Li₃Be¹²⁺ as a trapezoid, lowest π state: a lower bound from the local energy of a combination of Slater functions

An electron moves around these fixed nuclei, with positions (x, y, z) in bohr:
  1: charge 4 at (−0.32, 0.37, 0)
  2: charge 3 at (−0.32, −0.63, 0)
  3: charge 3 at (0.55, 0.87, 0)
  4: charge 3 at (0.55, −1.13, 0)
E is the lowest level that is odd in z. In atomic units, without the constant repulsion between the nuclei, H = −∇²/2 + V, where V is the sum over the nuclei of −(charge)/(distance from the nucleus). The lowest such state is χ = z times a positive function, as it has no nodes beyond those that its symmetry forces. Since ∇²χ = 0, ∇²(χf) = χΔf, where Δf = ∇²f + 2∇χ·∇f/χ.
A variational calculation with many Gaussians gives E ≈ −8.82 (computed). The task is to prove a lower bound without a basis set.

Terms that are alike share a coefficient, and are written as sums:
  Σ is over all the nuclei
  Σ_B is over nucleus 2
  Σ_D is over nucleus 4
  Σ_K is over the pair (1, 2), 1.0 apart
  Σ_L is over the pair (1, 3), 1.0 apart
  Σ_M is over the pair (2, 4), 1.0 apart
  Σ_N is over the pair (3, 4), 2.0 apart
Inside a sum, a is the electron's distance from the first nucleus and b from the second. So |∇a| = 1 and Δa = 4/a, and c = ∇a·∇b is the cosine of the angle between the directions to the two nuclei. Also r² = x² + y² + z².

For a positive function P, which may have cusps but no kink across a surface, the local energy of φ = χP is
  W = Hφ/φ = V − ΔP/(2P).
For any state ψ of this symmetry, integration by parts gives ⟨ψ|H − W|ψ⟩ = ∫|∇ψ − ψ∇φ/φ|²/2 ≥ 0, so E ≥ inf W (Barta's inequality). If P is a linear combination of fixed functions, W ≥ a given bound is one linear constraint on the coefficients for each point, so the best bound comes from linear programs, and needs no integrals. Only a few constraints are active. Adding a multiple of f to P changes W at the rate ((V − W)f − Δf/2)/P. The sum of these rates, weighted by the active constraints' Lagrange multipliers, is the rate at which the best bound starts to change, so it gives the coefficient's sign. The exception is an f that outgrows P far away, as a negative coefficient would then make P negative. Limits are for ε → 0⁺. Where W diverges, the constraint is that its leading coefficient is not negative, and the rates are those of that coefficient. The rates use the printed coefficients. Multipliers and optimized values are only computed. The multipliers add up to 1, apart from those where W diverges, and negligible ones are left out. “Proved” means that P > 0 and W ≥ the bound were verified for all configurations by interval arithmetic on boxes, with 1/r as a coordinate far away, and with each pole bounded through its coefficient. Proved bounds are rounded down, and the gaps and their percentages come from the bounds and E as printed.

Far away, W tends to −k²/2 if P falls off as exp(−kr), so the bound can only approach E if k ≤ √(−2E) ≈ 4.20. Start with equal orbitals on all the nuclei, P = Σ(exp(−3.8a)). At a nucleus, W has a pole with coefficient 7.6/P minus the charge. For one nucleus of each kind:
  nucleus 1: P ≈ 1.046, coefficient 3.266
  nucleus 2: P ≈ 1.046, coefficient 4.266
  nucleus 3: P ≈ 1.024, coefficient 4.422
  nucleus 4: P ≈ 1.024, coefficient 4.422
No pole is negative, and E ≥ −13 is proved, which leaves a gap of 4.2 to the computed E. W is lowest at (0.3, −0.1, 0), 0.78 from nucleus 1, which is constraint (1).

Each new term comes from a scan of simple ones, with exponents and constants sized from the variational calculation. Every candidate in turn is added, with all the coefficients roughly optimized, and is set aside if that fails or makes them very large. One of the rest is picked by how close its bound comes to the computed E, with a penalty for a long formula. The other candidates shown are sampled afterwards, favouring those that gain, but leaving out any that beat it or nearly tie. Pairs of the candidates shown are tried too, though some may be skipped. A pair is kept only if it looks clearly better than those tried that include the term picked and have no tiny coefficient. The search also tries dropping a term that it added earlier. These tries are reported only when they are adopted.

Round 1. About 160 candidates are tried for a term βf, including these:
  f = exp(−6√(0.5 + r²)), Δf = (36r²/(0.5 + r²) + 6r²/((0.5 + r²)√(0.5 + r²)) − 30/√(0.5 + r²)) exp(−6√(0.5 + r²)).
  f = Σ_K(exp(−3.04a − 0.76b)), Δf = Σ_K((−12.16/a − 3.04/b + 0.5776(17 + 8c)) exp(−3.04a − 0.76b)).
  f = exp(−3.8√(0.5 + r²)), Δf = (14.44r²/(0.5 + r²) + 3.8r²/((0.5 + r²)√(0.5 + r²)) − 19/√(0.5 + r²)) exp(−3.8√(0.5 + r²)).
  f = Σ_M((a − b)² exp(−1.9a − 1.9b)), Δf = Σ_M((8(a − b)/a − 7.6(a − b)²/a − 8(a − b)/b − 7.6(a − b)²/b + 4(1 − c) + 7.22(1 + c)(a − b)²) exp(−1.9a − 1.9b)).
One more from the sample is left out, because its weighted sum of rates is unreliable.
With all the coefficients optimized again:
  f | rate at (1) | best β | bound
  exp(−6√(0.5 + r²)) | 0.98 | 10 | −11.4
  Σ_K(exp(−3.04a − 0.76b)) | 0.95 | 6.0 | −12.1
  exp(−3.8√(0.5 + r²)) | 3.4 | 2.2 | −10.6
  Σ_M((a − b)² exp(−1.9a − 1.9b)) | −0.15 | −3.3 | −12.5
Keep exp(−3.8√(0.5 + r²)), so that P = Σ(exp(−3.8a)) + β exp(−3.8√(0.5 + r²)).
With β = 2, E ≥ −10.62 is proved, which leaves a gap of 1.8.
At the optimum, the active constraint is:
  (1) (0.15, 0.51, 0), 0.49 from nucleus 1: multiplier 1

Round 2. About 160 candidates are tried for a term γf, including these:
  f = Σ_L((b² − a²) exp(−6b)), Δf = Σ_L((24a²/b − 48b − 36a² + 24ac + 36b²) exp(−6b)).
  f = Σ_L(exp(−3.04a − 0.76b)), Δf = Σ_L((−12.16/a − 3.04/b + 0.5776(17 + 8c)) exp(−3.04a − 0.76b)).
  f = Σ_L(exp(−1.9a − 3.8b)), Δf = Σ_L((−7.6/a − 15.2/b + 3.61(5 + 4c)) exp(−1.9a − 3.8b)).
  f = y² exp(−6√(0.5 + r²)), Δf = (2 + 36r²y²/(0.5 + r²) + 6r²y²/((0.5 + r²)√(0.5 + r²)) − 54y²/√(0.5 + r²)) exp(−6√(0.5 + r²)).
  f = exp(−6√(0.5 + r²)).
  f = y exp(−3.8√(0.5 + r²))/(0.5 + r²), Δf = (−26.6y/((0.5 + r²)√(0.5 + r²)) − 14y/(0.5 + r²)² + 14.44r²y/(0.5 + r²)² + 19r²y/((0.5 + r²)²√(0.5 + r²)) + 8r²y/(0.5 + r²)³) exp(−3.8√(0.5 + r²)).
  f = z² exp(−3.8√(0.5 + r²))/(0.5 + r²), Δf = (6/(0.5 + r²) − 34.2z²/((0.5 + r²)√(0.5 + r²)) − 18z²/(0.5 + r²)² + 14.44r²z²/(0.5 + r²)² + 19r²z²/((0.5 + r²)²√(0.5 + r²)) + 8r²z²/(0.5 + r²)³) exp(−3.8√(0.5 + r²)).
With all the coefficients optimized again:
  f | rate at (1) | best γ | bound
  Σ_L((b² − a²) exp(−6b)) | 1.3 | 0.30 | −10.39
  Σ_L(exp(−3.04a − 0.76b)) | 2.1 | 0.16 | −10.41
  Σ_L(exp(−1.9a − 3.8b)) | 1.7 | 0.20 | −10.39
  y² exp(−6√(0.5 + r²)) | 0.041 | 12 | −10.38
  exp(−6√(0.5 + r²)) | 0.026 | 5.2 | −10.53
  y exp(−3.8√(0.5 + r²))/(0.5 + r²) | 0.52 | 0.24 | −10.55
  z² exp(−3.8√(0.5 + r²))/(0.5 + r²) | −0.36 | −2.1 | −10.31
Keep z² exp(−3.8√(0.5 + r²))/(0.5 + r²), so that P = Σ(exp(−3.8a)) + β exp(−3.8√(0.5 + r²)) + γz² exp(−3.8√(0.5 + r²))/(0.5 + r²).
With γ = −2 and β = 4.3, E ≥ −10.32 is proved, which leaves a gap of 1.5.
At the optimum, the active constraints are:
  (1) (0.06, 0.66, 0), 0.48 from nucleus 1: multiplier 0.75
  (2) (0, −0.1, 1), 1.2 from nuclei 1 and 2: multiplier 0.25

Round 3. About 160 candidates are tried for a term δf, including these:
  f = Σ_K(a² exp(−3.8b)), Δf = Σ_K((10 − 15.2a²/b + 14.44a² − 15.2ac) exp(−3.8b)). It outgrows P far away, so δ ≥ 0.
  f = Σ_M((a − b) exp(−3.8a)), Δf = Σ_M((4/a − 15.2(a − b)/a − 4/b + 7.6(c − 1) + 14.44(a − b)) exp(−3.8a)).
  f = y² exp(−6√(0.5 + r²)).
  f = Σ_N(ab exp(−3a − 3b)), Δf = Σ_N((4a/b + 4b/a − 6a(3 + c) − 6b(3 + c) + 2c + 18ab(1 + c)) exp(−3a − 3b)).
  f = Σ_K(exp(−3.8b)/(2 + a)), Δf = Σ_K((−15.2/(b(2 + a)) + 14.44/(2 + a) − 4/(a(2 + a)²) + 7.6c/(2 + a)² + 2/(2 + a)³) exp(−3.8b)).
  f = Σ_M(b exp(−3.8a)), Δf = Σ_M((4/b − 15.2b/a + 14.44b − 7.6c) exp(−3.8a)). It outgrows P far away, so δ ≥ 0.
With all the coefficients optimized again:
  f | rates at (1), (2) | weighted sum | best δ | bound
  Σ_K(a² exp(−3.8b)) | −0.061, −0.014 | −0.049 | no gain (meaning under about 1% of what is left to gain)
  Σ_M((a − b) exp(−3.8a)) | 0.071, 0.13 | 0.086 | 0.45 | −10.27
  y² exp(−6√(0.5 + r²)) | 0.026, −0.0098 | 0.017 | 54 | −9.89
  Σ_N(ab exp(−3a − 3b)) | −0.0038, 0.0032 | −0.0021 | no gain
  Σ_K(exp(−3.8b)/(2 + a)) | −0.052, −0.047 | −0.051 | −1.4 | −10.24
  Σ_M(b exp(−3.8a)) | −0.22, 0.18 | −0.12 | no gain
Keep y² exp(−6√(0.5 + r²)), so that P = Σ(exp(−3.8a)) + β exp(−3.8√(0.5 + r²)) + γz² exp(−3.8√(0.5 + r²))/(0.5 + r²) + δy² exp(−6√(0.5 + r²)).
With δ = 50, γ = −3.1 and β = 9.6, E ≥ −9.91 is proved, which leaves a gap of 1.1.
At the optimum, the active constraints are:
  (1) (−0.1, 0, 1), 1.1 from nucleus 1: multiplier 0.3
  (2) (−0.6, 0, 0), 0.46 from nucleus 1: multiplier 0.3
  (3) (0, 0.8, 0), 0.54 from nucleus 1: multiplier 0.22
  (4) (0.12, −0.88, 0), 0.50 from nucleus 4: multiplier 0.18

Round 4. So far k = 3.8. Try other values in P = Σ(exp(−ka)) + β exp(−k√(0.5 + r²)) + γz² exp(−k√(0.5 + r²))/(0.5 + r²) + δy² exp(−6√(0.5 + r²)), optimizing the coefficients for each:
  k = 3: −10.44
  k = 3.3: −10.09
  k = 3.6: −9.90
  k = 3.8: −9.89
  k = 3.9: −9.92
  k = 4.2: −10.39
So k stays at 3.8.

Round 5. About 160 candidates are tried for a term ηf, including these:
  f = Σ_K((a − b)² exp(−1.9a − 1.9b)), Δf = Σ_K((8(a − b)/a − 7.6(a − b)²/a − 8(a − b)/b − 7.6(a − b)²/b + 4(1 − c) + 7.22(1 + c)(a − b)²) exp(−1.9a − 1.9b)).
  f = x² exp(−3.8√(0.5 + r²))/(0.5 + r²), Δf = (2/(0.5 + r²) − 34.2x²/((0.5 + r²)√(0.5 + r²)) − 18x²/(0.5 + r²)² + 14.44r²x²/(0.5 + r²)² + 19r²x²/((0.5 + r²)²√(0.5 + r²)) + 8r²x²/(0.5 + r²)³) exp(−3.8√(0.5 + r²)).
  f = Σ_M(a exp(−3.8b)), Δf = Σ_M((4/a − 15.2a/b + 14.44a − 7.6c) exp(−3.8b)). It outgrows P far away, so η ≥ 0.
  f = Σ_D(a² exp(−6a)), Δf = Σ_D((10 − 48a + 36a²) exp(−6a)).
  f = Σ_M(exp(−1.9a − 3.8b)), Δf = Σ_M((−7.6/a − 15.2/b + 3.61(5 + 4c)) exp(−1.9a − 3.8b)).
  f = Σ_M(exp(−3.04a − 0.76b)), Δf = Σ_M((−12.16/a − 3.04/b + 0.5776(17 + 8c)) exp(−3.04a − 0.76b)).
  f = Σ_M(exp(−1.9a − 1.9b)/(a + b)), Δf = Σ_M((−7.6/(a(a + b)) − 7.6/(b(a + b)) + 7.22(1 + c)/(a + b) − 4/(a(a + b)²) − 4/(b(a + b)²) + 7.6(1 + c)/(a + b)² + 4(1 + c)/(a + b)³) exp(−1.9a − 1.9b)).
With all the coefficients optimized again:
  f | rates at (1), (2), (3), (4) | weighted sum | best η | bound
  Σ_K((a − b)² exp(−1.9a − 1.9b)) | −0.088, −0.44, 0.046, 0.11 | −0.13 | −1.0 | −9.72
  x² exp(−3.8√(0.5 + r²))/(0.5 + r²) | −0.056, 0.23, −0.032, −0.021 | 0.041 | 3.8 | −9.78
  Σ_M(a exp(−3.8b)) | −0.036, −0.024, −0.013, −2.3 | −0.43 | no gain
  Σ_D(a² exp(−6a)) | −0.0074, −0.0037, −0.00069, 0.085 | 0.012 | no gain
  Σ_M(exp(−1.9a − 3.8b)) | −0.014, −0.014, −0.00098, 1.7 | 0.30 | 0.076 | −9.87
  Σ_M(exp(−3.04a − 0.76b)) | −0.064, −0.29, −0.046, 1.8 | 0.21 | no gain
  Σ_M(exp(−1.9a − 1.9b)/(a + b)) | −0.045, −0.085, −0.0087, 5.1 | 0.88 | 0.025 | −9.87
Keep Σ_K((a − b)² exp(−1.9a − 1.9b)), so that P = Σ(exp(−3.8a)) + β exp(−3.8√(0.5 + r²)) + γz² exp(−3.8√(0.5 + r²))/(0.5 + r²) + δy² exp(−6√(0.5 + r²)) + η Σ_K((a − b)² exp(−1.9a − 1.9b)).
With η = −1, δ = 60, γ = −1.3 and β = 7, E ≥ −9.75 is proved, which leaves a gap of 0.93.
At the optimum, the active constraints are:
  (1) (0.1, −0.87, 0), 0.48 from nucleus 2: multiplier 0.34
  (2) (1.2, −0.1, 0), 1.2 from nuclei 3 and 4: multiplier 0.26
  (3) (−0.1, 0, 1), 1.1 from nucleus 1: multiplier 0.25
  (4) (0, 0.8, 0), 0.54 from nucleus 1: multiplier 0.08
  (5) (−0.6, 0, 0), 0.46 from nucleus 1: multiplier 0.07

Round 6. About 160 candidates are tried for a term ζf, including these:
  f = Σ_B(exp(−6a)), Δf = Σ_B((36 − 24/a) exp(−6a)).
  f = Σ_N(exp(−0.76a − 3.04b)), Δf = Σ_N((−3.04/a − 12.16/b + 0.5776(17 + 8c)) exp(−0.76a − 3.04b)).
  f = Σ_B(a² exp(−10a)), Δf = Σ_B((10 − 80a + 100a²) exp(−10a)).
  f = Σ_B(a² exp(−6a)), Δf = Σ_B((10 − 48a + 36a²) exp(−6a)).
  f = Σ_M((a − b)² exp(−1.9a − 1.9b)).
  f = z² exp(−3.8√(2 + r²))/(2 + r²), Δf = (6/(2 + r²) − 34.2z²/((2 + r²)√(2 + r²)) − 18z²/(2 + r²)² + 14.44r²z²/(2 + r²)² + 19r²z²/((2 + r²)²√(2 + r²)) + 8r²z²/(2 + r²)³) exp(−3.8√(2 + r²)).
With all the coefficients optimized again:
  f | rates at (1), (2), (3), (4), (5) | weighted sum | best ζ | bound
  Σ_B(exp(−6a)) | −0.019, −0.011, −0.069, −0.0060, −0.28 | −0.047 | −0.36 | −9.71
  Σ_N(exp(−0.76a − 3.04b)) | 0.16, 0.43, −0.022, −0.022, −0.042 | 0.16 | 0.33 | −9.69
  Σ_B(a² exp(−10a)) | 0.019, −0.00012, −0.0020, −0.000070, −0.010 | 0.0052 | 2.5 | −9.71
  Σ_B(a² exp(−6a)) | 0.097, −0.013, −0.021, −0.0082, −0.015 | 0.023 | no gain
  Σ_M((a − b)² exp(−1.9a − 1.9b)) | −1.4, −0.017, −0.014, −0.0080, −0.068 | −0.49 | −2.5 | −9.66
  z² exp(−3.8√(2 + r²))/(2 + r²) | −0.00450, −0.0123, 0.0247, −0.00561, −0.00821 | 0.00042 | no gain
Keep Σ_M((a − b)² exp(−1.9a − 1.9b)), so that P = Σ(exp(−3.8a)) + β exp(−3.8√(0.5 + r²)) + γz² exp(−3.8√(0.5 + r²))/(0.5 + r²) + δy² exp(−6√(0.5 + r²)) + η Σ_K((a − b)² exp(−1.9a − 1.9b)) + ζ Σ_M((a − b)² exp(−1.9a − 1.9b)).
With ζ = −2.5, η = −1, δ = 70, γ = −1.4 and β = 8, E ≥ −9.68 is proved, which leaves a gap of 0.86.

Round 7. About 160 candidates are tried for a term κf, including these:
  f = Σ_L(exp(−3.04a − 0.76b)).
  f = Σ_L(exp(−1.9a − 1.9b)/(a + b)), Δf = Σ_L((−7.6/(a(a + b)) − 7.6/(b(a + b)) + 7.22(1 + c)/(a + b) − 4/(a(a + b)²) − 4/(b(a + b)²) + 7.6(1 + c)/(a + b)² + 4(1 + c)/(a + b)³) exp(−1.9a − 1.9b)).
  f = Σ_N((a + b)² exp(−1.9a − 1.9b)), Δf = Σ_N((8(a + b)/a − 7.6(a + b)²/a + 8(a + b)/b − 7.6(a + b)²/b + 4(1 + c) − 15.2(1 + c)(a + b) + 7.22(1 + c)(a + b)²) exp(−1.9a − 1.9b)). It outgrows P far away, so κ ≥ 0.
  f = Σ_K(exp(−0.76a − 3.04b)), Δf = Σ_K((−3.04/a − 12.16/b + 0.5776(17 + 8c)) exp(−0.76a − 3.04b)).
  f = Σ_L((b − a) exp(−3.8b)), Δf = Σ_L((−4/a + 4/b − 15.2(b − a)/b + 7.6(c − 1) + 14.44(b − a)) exp(−3.8b)).
With all the coefficients optimized again:
  f | best κ | bound
  Σ_L(exp(−3.04a − 0.76b)) | 0.66 | −9.49
  Σ_L(exp(−1.9a − 1.9b)/(a + b)) | 0.62 | −9.53
  Σ_N((a + b)² exp(−1.9a − 1.9b)) | 0.078 | −9.63
  Σ_K(exp(−0.76a − 3.04b)) | −0.38 | −9.65
  Σ_L((b − a) exp(−3.8b)) | 0.64 | −9.46
Keep Σ_L((b − a) exp(−3.8b)), so that P = Σ(exp(−3.8a)) + β exp(−3.8√(0.5 + r²)) + γz² exp(−3.8√(0.5 + r²))/(0.5 + r²) + δy² exp(−6√(0.5 + r²)) + η Σ_K((a − b)² exp(−1.9a − 1.9b)) + ζ Σ_M((a − b)² exp(−1.9a − 1.9b)) + κ Σ_L((b − a) exp(−3.8b)).
With κ = 0.6, ζ = −1.6, η = −0.9, δ = 30, γ = −1.7 and β = 8.4, E ≥ −9.47 is proved, which leaves a gap of 0.65.

In all, P = Σ(exp(−3.8a)) + 8.4 exp(−3.8√(0.5 + r²)) − 1.7z² exp(−3.8√(0.5 + r²))/(0.5 + r²) + 30y² exp(−6√(0.5 + r²)) − 0.9 Σ_K((a − b)² exp(−1.9a − 1.9b)) − 1.6 Σ_M((a − b)² exp(−1.9a − 1.9b)) + 0.6 Σ_L((b − a) exp(−3.8b))
gives E ≥ −9.47. The gap is 7.4% of the binding energy, −E.